Cutting a C₂₂H₁₆ dianion with four hexagons into fragments: lower bounds in the Hubbard model

The neutral parent is C₂₂H₁₆, with the SMILES C=Cc1cc(-c2ccccc2)c2ccc3ccccc3c2c1. Its 22 carbons, numbered in that order, have one π orbital each, and the 25 bonds are 1–2–…–11, 12–13–…–22, 3–22, 5–12, 6–11, 12–21 and 15–20. The Hamiltonian is H = −t Σ hᵢⱼ + U Σ nᵢ↑nᵢ↓, where hᵢⱼ = Σσ (c†ᵢσ cⱼσ + h.c.) hops along a bond. Here t = 1 and U = 4, so energies are in units of t.

We bound E₀, the lowest energy of this finite lattice model with 24 π electrons, using interacting pieces of at most six atoms.

Bounds are rounded outwards (lower ones down, upper ones up). Gaps and percentages come from the printed numbers.

From above, the best determinant found, with Sᶻ = 1, gives −5.203 and a matrix-product state of bond dimension 300 gives E₀ ≤ −8.442, with a hopping energy of −24.4. For a lower bound, put xᵢ = nᵢ − 1 and qᵢ = xᵢ²/2. Since Σxᵢ = 2, the on-site terms equal 4Σqᵢ + 4, and any multiple μ(Σxᵢ − 2) can be subtracted. If H is cut into pieces, E₀ is at least the sum of their lowest eigenvalues, each taken over all electron numbers N and spins S (Anderson's bound).

Start with the bonds. Each term is shared equally among those of the 25 pieces that contain it. Here μ = 2.4, which leaves a constant of 8.8. Like pieces share a row.

piece | how many | N, S | energy ≥
−h₁₂ + 4q₁ + 2q₂ − 2.4x₁ − 1.2x₂ | 1 | 3, 1/2 | −1.305
−h₂₃ + 2q₂ + (4/3)q₃ − 1.2x₂ − 0.8x₃ | 11 | 2, 0 | −1.350
−h₅₆ + (4/3)(q₅ + q₆) − 0.8(x₅ + x₆) | 5 | 2, 0 | −1.442
−h₇₈ + 2(q₇ + q₈) − 1.2(x₇ + x₈) | 8 | 2, 0 | −1.237

So E₀ ≥ 8.8 − 1.305 − 11×1.350 − 5×1.442 − 8×1.237 = −24.461. The pieces' ground states disagree: ⟨q₂⟩ is 0.158 in {2, 3} but 0.225 in {1, 2} (the symmetry-averaged trial state has 0.113). Moving a little of a term to the piece where it contributes the higher energy raises the sum.

The next table tunes the shares, then adds a free-electron piece that spans the whole graph (its minimum is −Σ|one-electron levels|), and then lets overlapping pieces trade terms Sᵢ·Sⱼ, xᵢxⱼ and longer hops that cancel in the sum. Each entry has its own tuned μ. A piece that lies inside a larger one is dropped. A linking piece is a bond that those rings miss, with its neighbours if that makes at most six.

pieces | how many | atoms in each | equal | tuned | free piece | trades | gap/hopping energy | seconds
bonds | 25 | 2 | −24.38 | −24.11 | −17.16 | −17.16 | 36% | 1.5
stars (an atom and its neighbours) | 21 | 3–4 | −13.48 | −12.03 | −12.03 | −11.77 | 14% | 3.1
connected triples | 35 | 3 | −15.56 | −14.48 | −13.67 | −12.95 | 18% | 4.7
hexagons with linking pieces | 6 | 5–6 | −11.37 | −10.74 | −10.59 | −10.34 | 7.8% | 16
connected sets of four | 57 | 4 | −14.96 | −11.48 | −11.48 | −11.12 | 11% | 71
bonds with all their neighbours | 24 | 4–6 | −13.20 | −10.99 | −10.99 | −10.48 | 8.4% | 53

For the hexagons with linking pieces, the three steps remove 22%, 5% and 9% of the equal shares' gap.

Here is a whole certificate on the hexagons with linking pieces, with the shares from the column “free piece” rounded. Here μ = 1.3, which leaves a constant of 6.6. A piece's slack is its mean in the trial state less its bound.

piece | copies | N, S | energy ≥ | slack
−(h₁₂ + h₂₃) − 0.6h₃₄ − 0.4h₃,₂₂ + 4(q₁ + q₂) + 2.8q₃ + 1.3q₄ + 0.8q₂₂ − 1.3(x₁ + x₂) − 0.8x₃ − 0.3x₄ − 0.1x₂₂ | 1 | 5, 1/2 | −1.945 | 0.175
−0.4h₃₄ − 0.6h₃,₂₂ − 0.3(h₄₅ + h₁₂,₂₁) − 0.2h₅,₁₂ − 0.7h₂₁,₂₂ + 1.2q₃ + 1.6q₄ + 0.5q₅ + 0.8q₁₂ + 2q₂₁ + 3.2q₂₂ − 0.5(x₃ + x₂₁) − 0.6x₄ − 0.3x₅ − 0.2x₁₂ − 1.2x₂₂ | 1 | 7, 1/2 | −1.751 | 0.330
−0.7h₄₅ − h₅₆ − 0.8h₅,₁₂ − 0.2(h₆₇ + h₆,₁₁) + 1.1q₄ + 3.5q₅ + 2.1q₆ + 0.3(q₇ + q₁₁) + 0.8q₁₂ − 0.4x₄ − x₅ − 0.6x₆ − 0.1(x₇ + x₁₁) − 0.2x₁₂ | 1 | 8, 0 | −2.036 | 0.474
−0.8(h₆₇ + h₆,₁₁) − (h₇₈ + h₈₉ + h₉,₁₀ + h₁₀,₁₁) + 1.9q₆ + 3.7(q₇ + q₁₁) + 4(q₈ + q₉ + q₁₀) − 0.7x₆ − 1.2(x₇ + x₁₁) − 1.3(x₈ + x₉ + x₁₀) | 1 | 6, 0 | −3.584 | 0.094
−(h₁₂,₁₃ + h₁₃,₁₄) − 0.5(h₁₂,₂₁ + h₂₀,₂₁) − 0.9h₁₄,₁₅ − 0.4h₁₅,₂₀ + 2.4q₁₂ + 4(q₁₃ + q₁₄) + 1.9q₁₅ + 1.7q₂₀ + 2q₂₁ − 0.9x₁₂ − 1.3(x₁₃ + x₁₄) − 0.7(x₁₅ + x₂₁) − 0.6x₂₀ | 1 | 7, 1/2 | −2.901 | 0.482
−0.9h₁₅,₁₆ − 0.4h₁₅,₂₀ − (h₁₆,₁₇ + h₁₇,₁₈ + h₁₈,₁₉) − 0.8h₁₉,₂₀ + 2.1q₁₅ + 4(q₁₆ + q₁₇ + q₁₈ + q₁₉) + 2.3q₂₀ − 0.6x₁₅ − 1.3(x₁₆ + x₁₇ + x₁₈ + x₁₉) − 0.7x₂₀ | 1 | 7, 1/2 | −3.265 | 0.339
−0.2(h₁₂,₂₁ + h₁₅,₂₀ + h₁₉,₂₀) − 0.1(h₁₄,₁₅ + h₁₅,₁₆) − 0.5h₂₀,₂₁ − 0.3h₂₁,₂₂ − 0.1x₂₁ | 1 | free | −1.869 | 0.415

So E₀ ≥ 6.6 − 1.945 − 1.751 − 2.036 − 3.584 − 2.901 − 3.265 − 1.869 = −10.751. The slacks add up to 2.309, which is this certificate's gap, and 21% of that lies in the piece on {12, 13, 14, 15, 20, 21}. The best entry in the table of all the cuts gives −10.34 ≤ E₀ ≤ −8.442.